A correlation in the Ising antiferromagnet on the Lieb lattice with two types of bond

The infinite Lieb lattice has sites A, B and C in each cell (x,y). With a bare letter meaning cell 0, the bonds of type 1 are the translates of A–B and A–C; those of type 2 are the translates of A–B(−1,0) and A–C(0,−1). Each site has a spin + or −, and δᵢⱼ is 1 for equal spins and 0 otherwise. The Boltzmann weight has a factor (1/2)^δᵢⱼ for each bond of type 1 and (2/3)^δᵢⱼ for each bond of type 2. Up to a shift of the energy's zero, that is H = −ΣJσᵢσⱼ with βJ₁ = −0.347 and βJ₂ = −0.203. Bound ⟨δᵢⱼ⟩ on sites A and C(0,−1), averaged over the lattice's symmetries, in any periodic Gibbs state.

Bounds are rounded outwards (lower ones down, upper ones up), and the gaps between them come from the printed numbers.

Averaging over lattice symmetries and reversing all spins keeps a state Gibbs. In a Gibbs state any finite set of free sites has Boltzmann probabilities given its boundary (the Dobrushin–Lanford–Ruelle equations), but the boundary's distribution is unknown. So any quantity's average lies between its least and greatest conditional mean, and terms that average to zero by symmetry may be added to it first. The tables give these conditional means, with one boundary state for each distinct row of means, and in each ⟨X⟩ is the wanted average.

Let site 0 = B be free, with the boundary 1 = A, 2 = A(1,0). Take X = δ₀₂.
boundary | odds +:− | X
++ | 1:3 | 1/4
+− | 3:4 | 4/7
X is least at ++, so ⟨X⟩ ≥ 1/4. X is greatest at +−, so ⟨X⟩ ≤ 4/7.

Let sites 0 = A and 1 = B be free, with the boundary 2 = C, 3 = B(−1,0), 4 = C(0,−1), 5 = A(1,0). Take X = δ₀₃, Y = δ₁₅, V = δ₀₁ and W = δ₀₂. By symmetry ⟨X⟩ = ⟨Y⟩ and ⟨V⟩ = ⟨W⟩.
boundary | odds ++:+−:−+:−− | X | Y | V | W | X − (26/25)(X − Y) + (13/56)(V − W) | X − (X − Y) − (3/11)(V − W)
++++ | 4:12:36:27 | 16/79 | 40/79 | 31/79 | 16/79 | 0.563 | 5/11
+++− | 3:4:27:9 | 7/43 | 13/43 | 12/43 | 7/43 | 0.335 | 0.271
++−+ | 1:3:4:3 | 4/11 | 5/11 | 4/11 | 4/11 | 0.458 | 5/11
++−− | 3:4:12:4 | 7/23 | 8/23 | 7/23 | 7/23 | 0.350 | 0.348
+−++ | 1:3:4:3 | 7/11 | 5/11 | 4/11 | 4/11 | 0.447 | 5/11
+−+− | 3:4:12:4 | 16/23 | 8/23 | 7/23 | 7/23 | 192/575 | 0.348
+−−+ | 9:27:16:12 | 7/16 | 25/64 | 21/64 | 9/16 | 0.334 | 5/11
+−−− | 27:36:48:16 | 64/127 | 52/127 | 43/127 | 63/127 | 0.369 | 0.452
X − (26/25)(X − Y) + (13/56)(V − W) is least at +−+−, so ⟨X⟩ ≥ 192/575. X − (X − Y) − (3/11)(V − W) is greatest at ++++, ++−+ and two other rows, so ⟨X⟩ ≤ 5/11.

Let sites 0 = B(−1,0), 1 = A and 2 = B be free, with the boundary 3 = A(−1,0), 4 = C, 5 = C(0,−1), 6 = A(1,0). Take X = δ₀₁, Y = δ₀₃, V = δ₁₄ and W = (δ₁₅ + δ₂₆)/2. By symmetry ⟨Y⟩ = ⟨V⟩ and ⟨X⟩ = ⟨W⟩.
boundary | odds +++:++−:+−+:+−−:−++:−+−:−−+:−−− | X | Y | V | W | X + (3/7)(Y − V) − (1/23)(X − W) | X + (1/3)(Y − V) − (2/3)(X − W)
++++ | 4:12:36:27:12:36:48:36 | 100/211 | 79/211 | 64/211 | 82/211 | 0.501 | 93/211
+++− | 3:4:27:9:9:12:36:12 | 55/112 | 43/112 | 1/4 | 65/224 | 0.540 | 0.402
++−+ | 3:9:12:9:9:27:16:12 | 40/97 | 33/97 | 48/97 | 89/194 | 0.3481 | 0.392
++−− | 9:12:36:12:27:36:48:16 | 85/196 | 69/196 | 3/7 | 47/98 | 0.403 | 0.439
+−++ | 16:48:36:27:48:144:48:36 | 148/403 | 127/403 | 147/403 | 202/403 | 0.352 | 0.440
+−+− | 12:16:27:9:36:48:36:12 | 19/49 | 16/49 | 3/7 | 197/392 | 0.349 | 0.430
+−−+ | 12:36:12:9:36:108:16:12 | 76/241 | 69/241 | 49/241 | 125/482 | 0.3485 | 0.306
+−−− | 9:12:9:3:27:36:12:4 | 37/112 | 33/112 | 1/4 | 83/224 | 0.351 | 0.372
X + (3/7)(Y − V) − (1/23)(X − W) is least at ++−+, so ⟨X⟩ ≥ 0.3481. X + (1/3)(Y − V) − (2/3)(X − W) is greatest at ++++, so ⟨X⟩ ≤ 93/211.

Using every such identity gives a linear program for the boundary states' probabilities. Each row below adds one set of free sites, which replaces any that it contains. Gaps are relative to |⟨δᵢⱼ⟩ − 1/2|, the distance from random states, which is 0.100 at the last row's midpoint.
region added | unknowns | ⟨δᵢⱼ⟩ ≥ | ⟨δᵢⱼ⟩ ≤ | gap | time
each single site | 8 | 0.250 | 0.572 | 322% | 0.01 s
B(−1,0), A | 8 | 0.327 | 0.464 | 137% | <0.01 s
A, B | 16 | 0.340 | 0.447 | 107% | 0.02 s
C(0,−1), B(−1,0), A | 14 | 0.355 | 0.435 | 80% | 0.01 s
B(−1,0), A, B | 14 | 0.366 | 0.434 | 68% | 0.01 s
C(0,−1), B(−1,0), A, B | 8 | 0.368 | 0.411 | 43% | <0.01 s
C(0,−1), B(−1,0), A, B, C | 6 | 0.368 | 0.411 | 43% | <0.01 s
C(0,−1), B(−1,0), A, C, B(−1,1), A(0,1) | 38 | 0.389 | 0.408 | 19% | 0.03 s
C(0,−1), B(−1,0), A, B, C, B(−1,1), A(0,1) | 32 | 0.393 | 0.406 | 13% | 0.02 s
C(0,−1), B(−1,0), A, B, C, B(−1,1), A(0,1), B(0,1) | 32 | 0.3962 | 0.4036 | 7.4% | 0.04 s

In row 10, the range is [0.3859, 0.4142] from one region and its own symmetries alone, the same with identities between single sites and [0.3960, 0.4037] with those between pairs. With the weight (1/2)^(δᵢⱼ) changed to w^(δᵢⱼ), row 10 gives [0.3679, 0.4286] at w = 1/5, [0.3869, 0.4120] at w = 1/3, [0.3992, 0.4008] at w = 2/3 and [0.3998, 0.4002] at w = 4/5.